Bounds on the magnetization curve of the spin-1/2 Heisenberg antiferromagnet on the bilayer star lattice, J = (1, 1, 3/4)

Spins 1/2 sit on the infinite bilayer star lattice. Its 2D cell has twelve sites (A1 to A12), and A5(0,−1) is A5 shifted by (0,−1) cells. Each cell's 24 bonds form three symmetry classes:
class 1, J₁ = 1: A1–A3, A1–A12, A2–A7, A2–A9, A3–A12, A4–A5, A4–A8, A5–A8, A6–A10, A6–A11, A7–A9, A10–A11 (in a layer, making triangles)
class 2, J₂ = 1: A1–A5(0,−1), A2–A6(0,−1), A3–A4, A7–A11(−1,0), A8–A12(1,0), A9–A10 (in a layer, making dimers)
class 3, J₃ = 3/4: A1–A2, A3–A9, A4–A10, A5–A6, A7–A12, A8–A11 (rungs, making dimers)
H = Σ J Sᵢ·Sⱼ − h Σ Sᶻᵢ counts each bond once, with ħ = 1. Bound the ground-state energy per site e at every h ≥ 0, and the field h* at which all spins become polarized.

Decimal bounds and ranges are rounded outwards (lower ends down, upper ends up). Gaps come from the rounded bounds.

Let c₁, c₂, c₃ be the mean of ⟨S·S⟩ over each class, and m that of ⟨Sᶻ⟩. Then e = c₁ + (1/2)c₂ + (3/8)c₃ − hm. A piece with total spin T has Tᶻ ≤ T, so any rising line under its levels, plotted against T, is an operator inequality in Tᶻ. Averaged over the piece's symmetry copies, it holds for these means in any state. S₁, S₂, … are a piece's spins as listed, and a sum of spins shares its letter with its quantum number.

The bond A1–A3 has levels −3/4, 1/4 at T = 0, 1, so c₁ ≥ max[−3/4, 2m − 3/4].
The bond A1–A5(0,−1) likewise gives c₂ ≥ max[−3/4, 2m − 3/4].
The bond A1–A2 likewise gives c₃ ≥ max[−3/4, 2m − 3/4].
(a) On the triangle {A1, A3, A12}, T = S₁+S₂+S₃ gives S₁·S₂ + S₁·S₃ + S₂·S₃ = (1/2)T(T+1) − 9/8. Its lowest level for each T is −3/4, 3/4 at T = 1/2, 3/2, and Tᶻ averages to 3m. So
  3c₁ ≥ max[−3/4, (9/2)m − 3/2].
(b) On the square {A1, A6(0,−1), A2, A5(0,−1)} (opposite corners first), K = S₁+S₂, L = S₃+S₄ and T = K+L give K·L = (1/2)T(T+1) − (1/2)L(L+1) − (1/2)K(K+1). Its lowest level for each T is −2, −1, 1 at T = 0, 1, 2, and Tᶻ averages to 4m. So
  2c₂ + 2c₃ ≥ max[−2, 4m − 2, 8m − 3].

Minimizing e under these, with c₁ ≤ 1/4, c₂ ≤ 1/4, c₃ ≤ 1/4 and |m| ≤ 1/2, gives a broken line:
h | optimal c₁, c₂, c₃ | optimal m | e ≥
0 to 1 | −1/4, −3/4, −1/4 | 0 | −23/32
1 to 5/2 | −1/4, −5/12, −1/4 | 1/6 | −53/96 − (1/6)h
5/2 to 13/4 | −1/8, −1/4, −1/4 | 1/4 | −11/32 − (1/4)h
above 13/4 | 1/4, 1/4, 1/4 | 1/2 | 15/32 − (1/2)h
As e is concave in h, and its slope is at least −1/2, only the corners need proof, each by a positive combination of the inequalities:
  h = 0: e = (1/8)c₂ + c₁ + (3/8)(c₂ + c₃) ≥ −3/32 − 1/4 − 3/8 = −23/32
  h = 1: e = (1/8)(c₂ − 2m) + c₁ + (3/8)(c₂ + c₃ − 2m) ≥ −3/32 − 1/4 − 3/8 = −23/32
  h = 5/2: e = (1/8)(c₂ − 2m) + (1/2)(2c₁ − 3m) + (3/8)(c₂ + c₃ − 2m) ≥ −3/32 − 1/2 − 3/8 = −31/32
  h = 13/4: e = (1/2)(c₂ − 2m) + (3/8)(c₃ − 2m) + (1/2)(2c₁ − 3m) ≥ −3/8 − 9/32 − 1/2 = −37/32

Trial states give upper bounds. In the cone state the spins have azimuth 0° at A1, 180° at A2, 120° at A3, 300° at A4, 180° at A5, 0° at A6, 60° at A7, 60° at A8, 300° at A9, 120° at A10, 240° at A11, 240° at A12 in every cell, and one polar angle θ. So e ≤ −(11/32) sin²θ + (15/32) cos²θ − (1/2)h cos θ, which is least at cos θ = (4/13)h, up to 1.
State 1 has each class-2 bond at its lowest level with T = Tᶻ = 0: c₁ = 0, c₂ = −3/4, c₃ = 0 and m = 0, so e ≤ −3/8.
State 2 has all spins up: c₁ = 1/4, c₂ = 1/4, c₃ = 1/4 and m = 1/2, so e ≤ 15/32 − (1/2)h.

The pieces are added one at a time below. Gaps are relative to 0.375, the size of the trial energy at h = 0. The last column is what the inequalities allow once e is at most the trial energy, before that is rounded.
h | e ≥ from bonds | with (a) | with (b) | e ≤ | gap | m over its saturated value
0 | −1.407 | −0.907 | −0.719 | −0.375 (state 1) | 92% | ≤ 0.48
0.5 | −1.407 | −0.907 | −0.719 | −0.375 (state 1) | 92% | ≤ 0.57
1 | −1.407 | −0.907 | −0.719 | −0.420 (cone) | 80% | ≤ 0.66
1.5 | −1.407 | −0.907 | −0.803 | −0.516 (cone) | 77% | ≤ 0.74
2 | −1.407 | −0.948 | −0.886 | −0.651 (cone) | 63% | ≤ 0.81
2.5 | −1.407 | −1.032 | −0.969 | −0.824 (cone) | 39% | 0.14 to 0.89
3 | −1.407 | −1.115 | −1.094 | −1.036 (cone) | 15% | 0.31 to 0.97

Above h = 13/4 the lower bound equals the polarized state's energy, so h* ≤ 13/4 = 3.25. The cone is lower than that state up to h = 13/4. So h* = 13/4 exactly.